A pseudospin-5/2 Bose gas with collision energies 7, 0, 6: bounds for all particle numbers

N bosons share the 6 states of a pseudospin f = 5/2, such as the lowest Landau level of a sphere with 5 vortices. With n_F the number of pairs of total spin F = 1, 3, 5,
H = 7 n₁ + 6 n₅.
Bound the ground-state energy E_N for every N, and the energy per pair e = lim 2E_N/N².

After allowing for any numerical error, bounds are rounded outwards (lower ones down, upper ones up). Gaps and percentages come from the printed numbers.

The energy per pair is linear in the fractions x_F of pairs with each F, and any condensate bounds it from above. In one Zeeman state the x_F are squared Clebsch–Gordan coefficients, and the energies are about 6 for |5/2⟩, 3.333 for |3/2⟩ and 4.657 for |1/2⟩. The lowest has x = (0, 4/9, 5/9). Among all superpositions of two Zeeman states, the following have the two lowest interior minima. The state √p |5/2⟩ + √(1 − p) |−3/2⟩ has 6 p² + (10/3) (1 − p)² + (32/7) p(1 − p), which is 543/175 ≤ 3.103 at p = 11/50. The state √p |5/2⟩ + √(1 − p) |−1/2⟩ has 6 p² + (163/35) (1 − p)² + 2 p(1 − p), which is 943/303 ≤ 3.113 at p = 128/303. A search over all 6 amplitudes finds nothing below the best of these, so e ≤ 3.103, with x ≈ (0.098, 0.499, 0.403).

For k = 1, …, 5, the rank-k multipole's square, N + 2 Σ R_k(F) n_F with the 6j symbol R_k(F) = 6{5/2 5/2 F; 5/2 5/2 k}, isn't negative. So G_k = Σ R_k(F) x_F ≥ −1/(N − 1), which tends to 0. Minimizing over the x_F under such conditions bounds e from below. Start from e ≥ 0 at x₃ = 1, and each time impose the violated one that gains most.
1. G₂ = (46 x₁ − 29 x₃ + 25 x₅)/70 is −29/70 there. Imposing G₂ ≥ 0 gives e ≥ 2.706, at x₁ = 29/75 and x₃ = 46/75. In its place, G₁ (which was −0.31) would give 1.833.
2. G₁ = (−31 x₁ − 11 x₃ + 25 x₅)/35 is −0.535 there. Imposing G₁ ≥ 0 gives e ≥ 3.063, at x₁ = 5/42, x₃ = 55/108 and x₅ = 281/756.
All 5 now hold. As Σ x_F = 1,
7 x₁ + 6 x₅ = 193/63 + (62/9) G₂ + (2/3) G₁,
so for every N, (193/63) N(N − 1) − (68/9) N ≤ 2E_N ≤ (543/175) N(N − 1).

Unrounded, the best condensate has G₁ ≈ 0.044, G₂ ≈ 0.0015, G₃ ≈ 0.20, G₄ ≈ 0.22, G₅ ≈ 0.13. With its energy rounded up to 3.103, the excess of 0.04 over 3.063 comes from the certificate's terms (multiplier times value in the unrounded state), led by (2/3)·0.0439 for G₁ (73%) and (62/9)·0.00146 for G₂ (25%). The other 2% is rounding.

Any q of the bosons have at least the q-particle ground energy, so that energy per pair also bounds e. It can be taken for the plain H, or after subtracting the best multiples of the G_k.
q | levels | e ≥, plain | e ≥, with G_k | gap | time
2 | 3 | 0.000 | 3.063 | 3.8% | <1 ms
3 | 6 | 1.399 | 3.063 | 3.8% | 80 ms
4 | 12 | 1.911 | 3.063 | 3.8% | 40 ms
6 | 32 | 2.354 | 3.063 | 3.8% | 30 ms
8 | 73 | 2.556 | 3.063 | 3.8% | 40 ms
12 | 252 | 2.750 | 3.063 | 3.8% | 0.1 s
Gaps are shares of 29/7 − 3.103, the gain over the mean pair energy. So 3.063 ≤ e ≤ 3.103. With the energy capped at that upper bound, the linear program proves that the optimal condensate has 0.089 ≤ x₁ ≤ 0.123 and a spin per boson, √(8.75 G₁), of at most 0.73.

At finite N, the bounds on E_N are:
N | ≥ (same certificate) | ≥ (linear program at this N) | ≤ (diagonalization) | ≤ (condensate)
9 | 76.2 | 76.2 | 94.7 | 111.8
12 | 156.8 | 156.8 | 181.6 | 204.8
16 | 307.1 | 307.1 | 341.9 | 372.4
24 | 754.8 | 754.8 | 810.6 | 856.4
40 | 2238.4 | 2238.4 | 2346.7 | 2420.3